Building the Kantorovich potential of three dipoles on 8 sites of a square lattice

A finite lattice model has three dipoles, at most one per site. The sites are A (0,0), B (0,1), C (1,1), D (2,1), E (0,2), F (1,2), G (2,2), H (3,2):

  A
  B C D
  E F G H

The dipolar pair energy 200/r³ is rounded to w = 200, 71, 25, 18, 9, 7, 6, 4 at squared distances r² = 1, 2, 4, 5, 8, 9, 10, 13. The mean occupations are ρ = A 0.2, B 0.2, C 0.6, D 0.4, E 0.2, F 0.4, G 0.2, H 0.8. A plan is a mixture of configurations (lists of occupied sites) with these means, and V is the least mean repulsion of any plan. No quantum state with these occupations has less.

The pair energies are
    B   C   D   E   F   G   H
A 200  71  18  25  18   9   4
B     200  25 200  71  18   6
C         200  71 200  71  18
D              18  71 200  71
E                 200  25   7
F                     200  25
G                         200

Given any potential u on the sites, call a configuration's repulsion minus its sum of u its net energy. If c is the lowest of the 56 net energies, averaging gives V ≥ c + Σ u_i ρ_i. Start from the Hartree potential Σ_{j≠i} w_ij ρ_j, rounded: u = A 107, B 247, C 257, D 257, E 185, F 266, G 373, H 93. The lowest is CEG, with c = 167 − 257 − 185 − 373 = −648, so V ≥ −648 + 620.2 = −27.8.

If every lowest configuration has at most k dipoles in a set S, but ρ(S) > k, raising u on S by δ gains δ(ρ(S) − k), until a fuller configuration ties. Each step scans many sets for an S with a large gain. It lists the configurations that are lowest, then one that ties with them soonest and its present net energy.
1. S = CDH has ρ = 1.8 but gets 1 from CEG. BDH has 2 there, at 102 − 247 − 257 − 93 = −495, so δ = 153. Now u = (107, 247, 410, 410, 185, 266, 373, 246), c = −801, V ≥ 94.6.
2. S = AEFH has ρ = 1.6 but gets 1 from BDH, CEG. DFH has 2 there, at 167 − 410 − 266 − 246 = −755, so δ = 46. Now u = (153, 247, 410, 410, 231, 312, 373, 292), c = −847, V ≥ 122.2.
3. S = ABCFGH has ρ = 2.4 but gets 2 from BDH, CEG, DFH. CGH has 3 there, at 289 − 410 − 373 − 292 = −786, so δ = 61. Now u = (214, 308, 471, 410, 231, 373, 434, 353), c = −969, V ≥ 146.6.
4. S = ABCEFH has ρ = 2.4 but gets 2 from BDH, CEG, CGH, DFH. CEH has 3 there, at 96 − 471 − 231 − 353 = −959, so δ = 10. Now u = (224, 318, 481, 410, 241, 383, 434, 363), c = −989, V ≥ 150.6.
5. S = BCF has ρ = 1.2 but gets 1 from BDH, CEG, CEH, CGH, DFH. CFH has 2 there, at 243 − 481 − 383 − 363 = −984, so δ = 5. Now u = (224, 323, 486, 410, 241, 388, 434, 363), c = −994, V ≥ 151.6.
6. S = A has ρ = 0.2 but gets none from BDH, CEG, CEH, CFH, CGH, DFH. ACG has 1 there, at 151 − 224 − 486 − 434 = −993, so δ = 1. Now u = (225, 323, 486, 410, 241, 388, 434, 363), c = −994, V ≥ 151.8.

The lowest configurations can now be mixed into ρ, and such a plan attains the bound:
probability | configuration | repulsion | sum of u
0.2 | ACG | 71 + 9 + 71 = 151 | 1145
0.2 | BDH | 25 + 6 + 71 = 102 | 1096
0.2 | CEH | 71 + 18 + 7 = 96 | 1090
0.2 | CFH | 200 + 18 + 25 = 243 | 1237
0.2 | DFH | 71 + 71 + 25 = 167 | 1161
Hence V = 0.2·151 + 0.2·102 + 0.2·96 + 0.2·243 + 0.2·167 = 151.8, which is 158.28 below the mean field, Σ_{i<j} w_ij ρ_i ρ_j = 310.08. Relative to that 158.28, the gap was 113% initially, 36% after step 1, 3.3% after step 3 and 0.13% after step 5.